The magnetization curve of the spin-1 XXZ sawtooth chain with single-ion anisotropy

Each cell n ∈ ℤ has spins aₙ and bₙ of length 1 (ħ = 1), and

H = H₀ − h Sᶻ_total, with H₀ = Σₙ [aˣₙbˣₙ + aʸₙbʸₙ + bˣₙaˣₙ₊₁ + bʸₙaʸₙ₊₁ + 2 (aᶻₙbᶻₙ + bᶻₙaᶻₙ₊₁) + 0.75 (aˣₙaˣₙ₊₁ + aʸₙaʸₙ₊₁) + 1.5 aᶻₙaᶻₙ₊₁ + (aᶻₙ)² + (bᶻₙ)²].

Bound M, the ground state's Sᶻ per cell, for h ≥ 0.

Bounds on energies, M and h are rounded outwards (lower ones down, upper ones up). Widths come from the printed bounds.

Let e(h) be the ground-state energy per cell. At h = 5.25, the translates of

K = aˣ₁bˣ₁ + aʸ₁bʸ₁ + bˣ₁aˣ₂ + bʸ₁aʸ₂ + 2 aᶻ₁bᶻ₁ + 2 bᶻ₁aᶻ₂ + 0.75 (aˣ₁aˣ₂ + aʸ₁aʸ₂) + 1.5 aᶻ₁aᶻ₂ + 0.5 (aᶻ₁)² + 0.5 (aᶻ₂)² + (bᶻ₁)² − 2.625 aᶻ₁ − 2.625 aᶻ₂ − 5.25 bᶻ₁

add up to H. The lowest sectors of K begin at −4.162 for total Sᶻ = 0 (7 states), −5.5933 for 1 (6), −5.125 for 2 (3) and −3 for 3 (1). So e(5.25) ≥ −5.594.

Below, L ≤ e comes in the same way from clusters of up to seven spins, with optimized weights. These are separate certificates, which are not printed, and L(5.25) = −5.244 improves on the bound from K. A matrix-product state with ⟨H₀⟩ ≤ ε and magnetization m (both rounded safely) gives e ≤ U = ε − hm, rounded up. Reversing all spins shows that M ≥ 0 for h > 0. A ground state at h is a trial state at h′, so (h′ − h)M ≤ U(h) − L(h′), and the best h′ on each side gives the last column. A cluster certificate proves M = 2 for h > 9.501.

h | ε | m | U | L | proved M
0 | −1.8323 | 0 | −1.8323 | −1.853 | within ±0.093
0.75 | −1.8323 | 0 | −1.8323 | −1.902 | 0 to 0.46
1.5 | −1.3806 | 0.5 | −2.1306 | −2.175 | 0.30 to 0.59
2.25 | −1.2525 | 0.5602 | −2.5129 | −2.567 | 0.45 to 0.74
3 | −0.7524 | 0.7487 | −2.9985 | −3.061 | 0.57 to 0.97
3.75 | 0.0779 | 1 | −3.6721 | −3.72 | 0.81 to 1.05
4.5 | 0.0779 | 1 | −4.4221 | −4.465 | 0.93 to 1.10
5.25 | 0.5522 | 1.0908 | −5.1745 | −5.244 | 0.96 to 1.27
6 | 1.4859 | 1.2578 | −6.0609 | −6.121 | 1.08 to 1.41
6.75 | 2.4843 | 1.4144 | −7.0629 | −7.113 | 1.25 to 1.55
7.5 | 3.1959 | 1.5152 | −8.1681 | −8.222 | 1.40 to 1.61
8.25 | 3.9334 | 1.6087 | −9.3383 | −9.375 | 1.48 to 1.72
9 | 5.0626 | 1.7391 | −10.5893 | −10.62501 | 1.61 to 1.89
9.75 | 7.5 | 2 | −12 | −12 | 2

The trial states stay at m ≈ 0 from h = 0 to 0.75, but with U − L up to 0.0697 there, M is held only loosely. The trial state at h = 0 has, averaged over n, ⟨aˣₙbˣₙ + aʸₙbʸₙ⟩ = −0.884, ⟨bˣₙaˣₙ₊₁ + bʸₙaʸₙ₊₁⟩ = −0.884, ⟨aᶻₙbᶻₙ⟩ = −0.388, ⟨bᶻₙaᶻₙ₊₁⟩ = −0.388, ⟨aˣₙaˣₙ₊₁ + aʸₙaʸₙ₊₁⟩ = 0.257, ⟨aᶻₙaᶻₙ₊₁⟩ = 0.017, ⟨(aᶻₙ)²⟩ = 0.653 and ⟨(bᶻₙ)²⟩ = 0.619.

The trial states stay at m ≈ 1 (1/2 of saturation) from h = 3.75 to 4.5, but with U − L up to 0.0479 there, M is held only loosely. The trial state at h = 3.75 has, averaged over n, ⟨aᶻₙ⟩ = 0.065, ⟨bᶻₙ⟩ = 0.935, ⟨aˣₙbˣₙ + aʸₙbʸₙ⟩ = −0.195, ⟨bˣₙaˣₙ₊₁ + bʸₙaʸₙ₊₁⟩ = −0.195, ⟨aᶻₙbᶻₙ⟩ = 0.029, ⟨bᶻₙaᶻₙ₊₁⟩ = 0.029, ⟨aˣₙaˣₙ₊₁ + aʸₙaʸₙ₊₁⟩ = −0.458, ⟨aᶻₙaᶻₙ₊₁⟩ = −0.727, ⟨(aᶻₙ)²⟩ = 0.849 and ⟨(bᶻₙ)²⟩ = 0.937.

At h = 4.5, the rows 3.75 and 5.25 give (−3.72 + 4.4221)/0.75 ≤ M ≤ (−4.4221 + 5.244)/0.75. That interval depends on the cluster (a run of sites in the order a₁, b₁, a₂, …) as follows.

best of up to three clusters of each length, by the sum of both L | L(3.75) | L(5.25) | M(4.5) | width, as a part of saturation | time
a₁b₁a₂ | −4.096 | −5.594 | 0.43 to 1.57 | 57% | 0.06 s
a₁…b₂ | −4.096 | −5.594 | 0.43 to 1.57 | 57% | 0.2 s
a₁…a₃ | −3.765 | −5.289 | 0.87 to 1.16 | 15% | 0.4 s
a₁…b₃ | −3.765 | −5.289 | 0.87 to 1.16 | 15% | 1 s
first table (up to 7 spins) | −3.72 | −5.244 | 0.93 to 1.10 | 8.5% | 4 s

The rounded table can't prove an exactly flat plateau, but it limits how wide one can be. A state of magnetization M has ⟨H₀⟩ ≥ L + hM for every row of the first table. To be a ground state it must lie at or below every trial energy, which is possible only between the fields listed here for chosen values of M.

M | ⟨H₀⟩ ≥ | lowest h | highest h
0 | −1.853 | 0 | (−1.3806 + 1.853)/0.5 ≤ 0.95
1 | 0.035 | (0.035 + 0.7524)/(1 − 0.7487) ≥ 3.13 | (1.4859 − 0.035)/(1.2578 − 1) ≤ 5.63